Stacking of close-packed layers, with V₂, V₃, V₄ and V₆

An infinite stack of close-packed layers has each layer in position A, B or C, unlike the one below. Let δₖ be 1 if layers i − k and i have the same position, and 0 otherwise. The energy is the sum over i of w = V₂δ₂ + V₃δ₃ + V₄δ₄ + V₆δ₆. Bound the least energy per layer, E₀, over all sequences, for (V₂, V₃, V₄, V₆) = (2, −1, 1, 2), (−1, 2, 3, −1) and (2, −1, −2, 1).

Call a layer h if its two neighbours have the same position, and c otherwise. Then δ₂ = 1 after h, δ₃ = 1 after cc, δ₄ = 1 after chc, hch or hhh and δ₆ = 1 after ccccc, cchcc, chcch, chchh, chhhc, hcchc, hchch, hchhh, hhchc, hhhch or hhhhh. A sequence is a walk v → v′ on 16 states, the last four symbols, and w(x) is the cost of appending x. For any function u, u(v′) − u(v) telescopes, so E₀ ≥ min [w + u(v′) − u(v)] over all steps. Any cycle's mean cost is an upper bound, and the best u reaches the minimum mean cycle.

For (2, −1, 1, 2), no step is cheaper than appending c to chcc, so E₀ ≥ −1. Howard's policy iteration chooses one step p from each state, at first the cheapest. It keeps the best cycle, reroutes the states that miss it, and solves u(v) = w − (cycle mean) + u(v′) along p. The next round takes the steps of least w + u(v′). The table gives each round's p, after rerouting, and its u.

v | w(c) | w(h) | p₁ | u₁ | p₂ | u₂ | p₃ | u₃
cccc | 1 | 2 | c | 0 | h | 5/2 | h | 0
ccch | 1 | 2 | c | −4 | h | 5/4 | h | −11/6
cchc | 1 | 3 | c | −4 | c | 1 | c | −3/2
cchh | 0 | 3 | c | −7 | c | 0 | c | −11/3
chcc | −1 | 4 | c | −4 | c | 3/4 | c | −7/3
chch | 1 | 4 | c | −6 | c | −3/4 | c | −8/3
chhc | −1 | 3 | c | −6 | c | 3/4 | c | −7/2
chhh | 2 | 3 | c | −5 | c | 2 | c | −5/3
hccc | −1 | 2 | c | −2 | h | 5/2 | c | −7/6
hcch | 3 | 2 | h | −6 | h | 5/4 | h | −11/6
hchc | −1 | 5 | c | −6 | c | −1 | c | −7/2
hchh | 0 | 5 | c | −7 | c | 0 | c | −11/3
hhcc | −1 | 2 | c | −4 | h | 5/2 | c | −7/3
hhch | 3 | 2 | h | −6 | h | 5/4 | h | −11/6
hhhc | −1 | 5 | c | −6 | c | 3/4 | c | −7/2
hhhh | 0 | 5 | c | −7 | c | 0 | c | −11/3

Gaps are relative to the full range of the energy per layer, from the minimum to the maximum mean cycle, 29/6.
Round 1: repeating (c) = 3C gives E₀ ≤ 1. The worst step, cccc → ccch, gives E₀ ≥ 2 − 4 = −2, a gap of 62%.
Round 2: repeating (cchh) = 12R gives E₀ ≤ 3/4. A worst step, hccc → cccc, gives E₀ ≥ −1 + 5/2 − 5/2 = −1, a gap of 36%.
Round 3: repeating (hhcccc) = 18R gives E₀ ≤ 1/6. Take u = u₃. Then no excess Δ = w + u(v′) − u(v) − 1/6 is negative:

v | u | Δ(c) | Δ(h)
cccc | 0 | 5/6 | 0
ccch | −11/6 | 7/6 | 0
cchc | −3/2 | 0 | 5/3
cchh | −11/3 | 0 | 29/6
chcc | −7/3 | 0 | 13/3
chch | −8/3 | 0 | 17/6
chhc | −7/2 | 0 | 9/2
chhh | −5/3 | 0 | 5/6
hccc | −7/6 | 0 | 7/6
hcch | −11/6 | 19/6 | 0
hchc | −7/2 | 0 | 17/3
hchh | −11/3 | 0 | 41/6
hhcc | −7/3 | 0 | 7/3
hhch | −11/6 | 7/6 | 0
hhhc | −7/2 | 0 | 13/2
hhhh | −11/3 | 0 | 29/6

Δ vanishes along cchh → chhc → hhcc → hccc → cccc → ccch → cchh, which repeats (cccchh), the polytype 18R with layers ABCABCBCABCACABCAB, so E₀ = (2V₂ + 3V₃)/6 = 1/6. No other cycle ties. A cheapest fault, …(cccchh) ccccchh (cccchh)…, pays 5/6 on cccc → cccc. Now vary V₄ alone. As E₀ is concave, certificates at the crossings and limits (not shown) prove the whole table.

a ground state | E₀ | range
(ch) = 4H | 2 + V₄ | V₄ ≤ −10/3
(ccchch) = 18R | (2 + 3V₄)/6 | −10/3 ≤ V₄ ≤ −8/3
(cccchch) = 7H | (1 + 3V₄)/7 | −8/3 ≤ V₄ ≤ 1/18
(cccchh) = 18R | 1/6 | V₄ ≥ 1/18

For (−1, 2, 3, −1), no step is cheaper than appending h to chcc, so E₀ ≥ −1 − 1 = −2.

v | w(c) | w(h) | p₁ | u₁
cccc | 1 | −1 | h | −2
ccch | 3 | −1 | h | −1
cchc | 1 | 2 | c | −2
cchh | 0 | 2 | c | 0
chcc | 2 | −2 | h | −3
chch | 3 | −2 | h | −2
chhc | 2 | 2 | c | 0
chhh | −1 | 2 | c | −1
hccc | 2 | −1 | h | −2
hcch | 2 | −1 | h | −1
hchc | 2 | 1 | h | −1
hchh | 0 | 1 | c | 0
hhcc | 2 | −1 | h | −2
hhch | 2 | −1 | h | −1
hhhc | 2 | 1 | h | 0
hhhh | 0 | 1 | c | 0

Round 1: repeating (cchh) = 12R gives E₀ ≤ 0. Take u = u₁. Then no excess Δ = w + u(v′) − u(v) is negative:

v | u | Δ(c) | Δ(h)
cccc | −2 | 1 | 0
ccch | −1 | 2 | 0
cchc | −2 | 0 | 2
cchh | 0 | 0 | 1
chcc | −3 | 3 | 0
chch | −2 | 4 | 0
chhc | 0 | 0 | 1
chhh | −1 | 0 | 3
hccc | −2 | 2 | 0
hcch | −1 | 1 | 0
hchc | −1 | 0 | 0
hchh | 0 | 0 | 0
hhcc | −2 | 2 | 0
hhch | −1 | 2 | 0
hhhc | 0 | 0 | 0
hhhh | 0 | 0 | 1

Δ vanishes along cchh → chhc → hhcc → hcch → cchh, which repeats (cchh), the polytype 12R with layers ABCACABCBCAB, so E₀ = (2V₂ + V₃)/4 = 0. The only other such cycle, (chhh) = 8H, shares no state with it, so there is no residual entropy. Now vary V₆ alone.

a ground state | E₀ | range
(cch) = 6H | (4 + 3V₆)/3 | V₆ ≤ −7/3
(chhh) = 8H | (3 + 3V₆)/4 | −7/3 ≤ V₆ ≤ −1
(cchh) = 12R | 0 | V₆ ≥ −1

For (2, −1, −2, 1), no step is cheaper than appending c to ccch, so E₀ ≥ −2.

v | w(c) | w(h) | p₁ | u₁ | p₂ | u₂ | p₃ | u₃
cccc | 0 | 2 | c | 0 | h | 3/2 | h | 0
ccch | −2 | 2 | c | −4 | c | −1 | c | −19/7
cchc | 0 | 0 | c | −2 | h | 1/2 | h | −10/7
cchh | 0 | 0 | c | −3 | c | 2 | c | −1/7
chcc | −1 | 3 | c | −2 | c | 1 | c | −4/7
chch | −2 | 3 | c | −5 | c | 0 | c | −15/7
chhc | −1 | 0 | c | −3 | h | 3/2 | c | −6/7
chhh | 1 | 0 | h | −3 | h | 3/2 | h | 4/7
hccc | −1 | 2 | c | −1 | h | 3/2 | c | −2/7
hcch | −1 | 2 | c | −3 | c | 0 | c | −12/7
hchc | −1 | 1 | c | −3 | h | 3/2 | c | −6/7
hchh | 0 | 1 | c | −3 | c | 2 | c | −1/7
hhcc | −1 | 2 | c | −2 | c | 1 | c | −4/7
hhch | −1 | 2 | c | −4 | c | 1 | c | −8/7
hhhc | −1 | 1 | c | −3 | c | 1/2 | c | −6/7
hhhh | 0 | 1 | c | −3 | c | 1 | c | −1/7

Gaps are relative to the full range, 55/28.
Round 1: repeating (c) = 3C gives E₀ ≤ 0. The worst step, cchc → chch, gives E₀ ≥ −5 + 2 = −3, a gap of 153%.
Round 2: repeating (ch) = 4H gives E₀ ≤ −1/2. A worst step, chhc → hhcc, gives E₀ ≥ −1 + 1 − 3/2 = −3/2, a gap of 51%.
Round 3: repeating (hchcccc) = 7H gives E₀ ≤ −5/7. Take u = u₃. Then no excess Δ = w + u(v′) − u(v) + 5/7 is negative:

v | u | Δ(c) | Δ(h)
cccc | 0 | 5/7 | 0
ccch | −19/7 | 0 | 37/7
cchc | −10/7 | 11/7 | 0
cchh | −1/7 | 0 | 10/7
chcc | −4/7 | 0 | 18/7
chch | −15/7 | 0 | 40/7
chhc | −6/7 | 0 | 3/7
chhh | 4/7 | 2/7 | 0
hccc | −2/7 | 0 | 2/7
hcch | −12/7 | 0 | 30/7
hchc | −6/7 | 0 | 3/7
hchh | −1/7 | 0 | 17/7
hhcc | −4/7 | 0 | 11/7
hhch | −8/7 | 0 | 26/7
hhhc | −6/7 | 0 | 10/7
hhhh | −1/7 | 0 | 12/7

Δ vanishes along chch → hchc → chcc → hccc → cccc → ccch → cchc → chch, which repeats (cccchch), the polytype 7H with layers ABCABCB, so E₀ = (2V₂ + 3V₃ + 3V₄)/7 = −5/7. No other cycle ties. A cheapest fault, …(cccchch) ccchch (cccchch)…, pays 2/7 on hccc → ccch. Now vary V₄ alone.

a ground state | E₀ | range
(ch) = 4H | (3 + 2V₄)/2 | V₄ ≤ −19/8
(cccchch) = 7H | (1 + 3V₄)/7 | −19/8 ≤ V₄ ≤ −5/8
(cccch) = 10H | V₄/5 | −5/8 ≤ V₄ ≤ 0
(c) = 3C | 0 | V₄ ≥ 0